Ising model on the chain: how to share the energy among clusters

The infinite chain has a site at every integer x, and R is the distance between two sites. Each site has a spin σ = ±1, and H = Σ J σᵢσⱼ − Σ h σᵢ, counting each pair once, with couplings labelled by symmetry class.

class | R² | example | pairs per site
1 | 1 | 0 to 1 | 1
2 | 4 | 0 to 2 | 1
4 | 16 | −3 to 1 | 1

Bound the ground-state energy per site, E₀, for (J₁, J₂, J₄, h) = (3, 1, −2, 3), (−3, 1, 1, 1) and (8, 3, 1, 14).

Lower bounds given as decimals are rounded down. Gaps come from the printed bounds.

With spatial averages M = ⟨σ⟩ and C = ⟨σᵢσⱼ⟩, the energy per site is E = J₁C₁ + J₂C₂ + J₄C₄ − hM. If a cluster's energy ε averages to E over its symmetry images, then E₀ ≥ min ε. Equal shares divide each coefficient by the number of such terms in the cluster. Optimized shares, from a linear program, move weight between terms that are congruent under the lattice's symmetries. Consistent marginals also allow differences of congruent products that are not in H, which average to zero too. Every bound is checked exactly on all states. The clusters need not be nested, and a site's letter also stands for its value.

sites | cluster | terms in M, C₁, C₂, C₄ | states up to symmetry
4 | a at −1, b at 0, c at 2, d at 3 | 4, 2, 1, 1 | 10
5 | a at −1, b at 0, c at 1, d at 2, e at 3 | 5, 4, 3, 1 | 20
7 | a at −2, b at −1, c at 0, d at 1, e at 2, f at 3, g at 4 | 7, 6, 5, 3 | 72
9 | a at −3, b at −2, c at −1, d at 0, e at 1, f at 2, g at 3, k at 4, l at 5 | 9, 8, 7, 5 | 272
11 | a at −4, b at −3, c at −2, d at −1, e at 0, f at 1, g at 2, k at 3, l at 4, m at 5, o at 6 | 11, 10, 9, 7 | 1056

The 5-site cluster can be checked by hand. The table below lists its states up to symmetry, with their sums of the terms in M, C₁, C₂, C₄, and their energies.
For (3, 1, −2, 3), equal shares for (M, C₁, C₂, C₄) are (−3/5, 3/4, 1/3, −2), which gives ε₁ ≥ −23/5. Adding (3/20)(a + e) − (3/20)(b + d) + (1/30)(ab + de) − (1/30)(bc + cd), which averages to 0, gives ε₁′ ≥ −4.
For (−3, 1, 1, 1), equal shares are (−1/5, −3/4, 1/3, 1), which gives ε₂ ≥ −91/30. Adding −(3/10)(a + e) + (1/5)(b + d) + (1/5)c + (1/6)(ab + de) − (1/6)(bc + cd), which averages to 0, gives ε₂′ ≥ −5/2.
For (8, 3, 1, 14), equal shares are (−14/5, 2, 1, 1), which gives ε₃ ≥ −44/5. Adding −(1/15)(ab + de) + (1/15)(bc + cd), which averages to 0, gives ε₃′ ≥ −26/3.

abcde | sums of its terms | 60ε₁ | 30ε₁′ | 60ε₂ | 6ε₂′ | 5ε₃ | 15ε₃′
+++++ | 5, 4, 3, 1 | −60 | −30 | −120 | −12 | −10 | −30
++++− | 3, 2, 1, −1 | 122 | 50 | −166 | −15 | −22 | −64
+++−+ | 3, 0, 1, 1 | −208 | −95 | 44 | 2 | −32 | −96
+++−− | 1, 2, −1, −1 | 154 | 79 | −182 | −15 | −4 | −14
++−++ | 3, 0, −1, 1 | −248 | −120 | 4 | 2 | −42 | −130
++−+− | 1, −2, 1, −1 | 14 | 0 | 38 | 7 | −34 | −104
++−−+ | 1, 0, −3, 1 | −216 | −99 | −12 | −6 | −24 | −72
++−−− | −1, 2, −1, −1 | 226 | 115 | −158 | −15 | 24 | 70
+−++− | 1, −2, −1, −1 | −26 | −15 | −2 | −1 | −44 | −130
+−+−+ | 1, −4, 3, 1 | −276 | −120 | 288 | 24 | −34 | −102
+−+−− | −1, −2, 1, −1 | 86 | 54 | 62 | 7 | −6 | −20
+−−+− | −1, −2, −1, −1 | 46 | 21 | 22 | −1 | −16 | −46
+−−−+ | −1, 0, −1, 1 | −104 | −38 | 52 | −6 | 14 | 46
+−−−− | −3, 2, 1, −1 | 338 | 176 | −94 | −15 | 62 | 188
−+++− | 1, 0, −1, 1 | −176 | −110 | 28 | 6 | −14 | −38
−++−− | −1, 0, −3, 1 | −144 | −81 | 12 | 6 | 4 | 12
−+−+− | −1, −4, 3, 1 | −204 | −120 | 312 | 36 | −6 | −18
−+−−− | −3, 0, 1, 1 | 8 | −5 | 116 | 14 | 52 | 156
−−+−− | −3, 0, −1, 1 | −32 | −12 | 76 | 14 | 42 | 122
−−−−− | −5, 4, 3, 1 | 300 | 150 | 0 | 0 | 130 | 390

For (3, 1, −2, 3), take σ = −1 only where x ≡ 0 mod 2 (2-site cell). Its moments (M, C₁, C₂, C₄) are (0, −1, 1, 1), so E₀ ≤ −4. The table gives a lowest state of each cluster under equal shares, and its lower bounds. Gaps, in brackets, are relative to the ordering energy (a uniformly random configuration’s energy minus this one’s), 4. Consistent marginals gain nothing over optimized shares on these clusters.

sites | lowest state | equal | optimized
4 | ++−+ | −9/2 (13%) | −13/3 (8.3%)
5 | +−+−+ | −23/5 (15%) | −4
7 | +−+−+−+ | −31/7 (11%) | −4
9 | +−+−+−+−+ | −13/3 (8.3%) | −4
11 | +−+−+−+−+−+ | −47/11 (6.8%) | −4

So E₀ = −4. On 4 sites equal shares pick ++−+, which, averaged over the cluster's symmetries, gives ⟨b⟩ = 0 but ⟨a⟩ = 1, although these are congruent.

For (−3, 1, 1, 1), take σ = −1 only where x ≡ 0, 1, 2, 3 mod 8 (8-site cell). Its moments are (0, 1/2, 0, −1), so E₀ ≤ −5/2. Gaps, in brackets, are relative to the ordering energy, 5/2. Consistent marginals gain nothing over optimized shares on these clusters. An entry “same” repeats the bound to its left.

sites | lowest state | equal | optimized
4 | ++−− | −5 (100%) | same
5 | +++−− | −91/30 (21%) | −5/2
7 | ++++−−− | −103/35 (18%) | −5/2
9 | +++−−−−++ | −347/126 (10%) | −5/2
11 | ++++−−−−+++ | −2.962 (18%) | −5/2

So E₀ = −5/2. On 5 sites equal shares pick +++−−, which gives ⟨bc⟩ = 0 but ⟨ab⟩ = 1.

For (8, 3, 1, 14), take σ = −1 only where x ≡ 0 mod 3 (3-site cell). Its moments are (1/3, −1/3, −1/3, −1/3), so E₀ ≤ −26/3. Gaps, in brackets, are relative to the ordering energy, 26/3. Consistent marginals gain nothing over optimized shares on these clusters.

sites | lowest state | equal | optimized
4 | +−+− | −12 (38%) | same
5 | +−++− | −44/5 (1.5%) | −26/3
7 | ++−++−+ | −48/5 (11%) | −26/3
9 | +−++−++−+ | −1018/105 (12%) | −26/3
11 | ++−++−++−++ | −9.107 (5.1%) | −26/3

So E₀ = −26/3.

The linear programs for the two largest clusters took 0.2 s on 9 sites and 4 s on 11 sites.